The one-dimensional soft-Coulomb model of [Li–H]²⁺

Two electrons on a continuous line repel by w(r) = 1/√(r² + 1), in atomic units. Fixed nuclei of charges 3 and 1 at x = −3 and 3 attract each with v(x) = −3/√((x + 3)² + 1) − 1/√((x − 3)² + 1). E is the lowest singlet, and E′ the second singlet. Nuclear repulsion is not included.

Bounds, including those on v, orbital energies and Onsager's cost, are rounded outwards (lower ones down, upper ones up). Gaps and the percentage recovered come from the printed numbers.

Cutting the line at ±12 with Neumann conditions can only lower E, and v ≥ −0.398 outside. With one or two electrons out there, their repulsion dropped and the rest bounded as below, the energy is at least −2.503 − 0.398 = −2.901 or −2 × 0.398 = −0.796. So a lower bound for |x| < 12 holds on the whole line, up to −2.901.

At the nuclei, v(−3) = −3 − 1/√37 = −3.164 and v(3) = −3/√37 − 1 = −1.493. Inside the cuts, orbitals 1 to 7 have energies of at least −2.503, −1.541, −1.212, −1.039, −0.784, −0.605, −0.482. Dropping w gives E ≥ −2 × 2.503 = −5.006.

Onsager: w is positive definite, so the two electrons with countercharges 1.6 and 0.1 at −3 and 3 have energy ≥ 0, self-terms included. In place of their repulsion, v becomes −1.4/√((x + 3)² + 1) − 0.9/√((x − 3)² + 1), at a cost of ½(2 + 1.6² + 0.1²)w(0) + 0.16w(6) ≤ 2.312. The new levels inside the cuts give E ≥ −2 × 1.142 − 2.312 = −4.596, recovering 53% of w's effect (about 0.775).

A preliminary trial state gives E ≤ −4.23. Bazley's inequality w ≥ P[P(w + c)⁻¹P]⁻¹P − c holds for any projection P and shift c > 0. If P keeps the orbital products with energy under the cutoff −4.23 + c, all others stay at or above −4.23, and a finite matrix gives the bound. For the orbitals (1,1) alone, ⟨w⟩ ≈ 0.793 would become 1/0.7913 − 0.5 ≈ 0.764 at c = 0.5. The cutoff −3.73 keeps (1,1) and (1,2), where 1/(w + 0.5) ≈ [[0.791, −0.007], [−0.007, 0.865]]. From unrounded entries and orbital energies, H becomes [[−4.2416, 0.0104], [0.0104, −3.3874]], which gives −4.242. The best trial state's main configurations in the first eight orbitals have these uncertified weights.
orbitals | energy | in that matrix's lowest state | in the best trial state
(1,1) | −2 × 2.503 = −5.006 | 0.9999 | 0.9877
(1,4) | −2.503 − 1.039 = −3.542 | left out | 0.0056
(2,2) | −2 × 1.541 = −3.082 | left out | 0.0031
(1,3) | −2.503 − 1.212 = −3.715 | left out | 0.0014
(1,6) | −2.503 − 0.605 = −3.108 | left out | 0.0003
(1,5) | −2.503 − 0.784 = −3.287 | left out | 0.0003
(1,7) | −2.503 − 0.482 = −2.985 | left out | 0.0002
all others | – | 0.0001 | 0.0014

Rayleigh–Ritz with walls at ±12 gives upper bounds, and gaps are relative to w's effect, 0.775.
c | cutoff | Neumann states | lower | upper | gap | time
0.5 | −3.73 | 2 | −4.242 | −4.213 | 3.7% | 40 ms
1 | −3.23 | 5 | −4.235 | −4.221 | 1.8% | 40 ms
2 | −2.23 | 19 | −4.2319 | −4.2296 | 0.30% | 50 ms
3 | −1.23 | 48 | −4.23140 | −4.23053 | 0.11% | 50 ms
5 | 0.77 | 146 | −4.23121 | −4.23101 | 0.026% | 80 ms
10 | 5.77 | 386 | −4.231158 | −4.231143 | 0.0019% | 0.22 s
Neumann cuts at ±4 give −4.545 inside but only −4.943 outside, and walls there give −3.761. Neumann cuts at ±6 give −4.235 inside and −3.564 outside, and walls there give −4.227. Altogether −4.231158 ≤ E ≤ −4.231143.

The same method encloses the other state.
state | bound without w (inside the cuts) | main orbitals and weight | lower | upper | minus E
second singlet | −4.044 | (1,3), 83% | −3.527201 | −3.527181 | [0.703942, 0.703977]

Moving the two nuclei gives:
distance | nuclear repulsion | that plus E | E′ − E
5 | 3w(5) = 0.5883 | [−3.71157, −3.71155] | [0.66097, 0.66100]
5.5 | 3w(5.5) = 0.5367 | [−3.72562, −3.72560] | [0.68335, 0.68337]
6 | 3w(6) = 0.49319696 | [−3.737962, −3.737946] | [0.703942, 0.703977]
6.5 | 3w(6.5) = 0.4562 | [−3.74882, −3.74879] | [0.72182, 0.72186]
7.5 | 3w(7.5) = 0.3965 | [−3.76684, −3.76681] | [0.74934, 0.74937]
The total falls at each step outwards.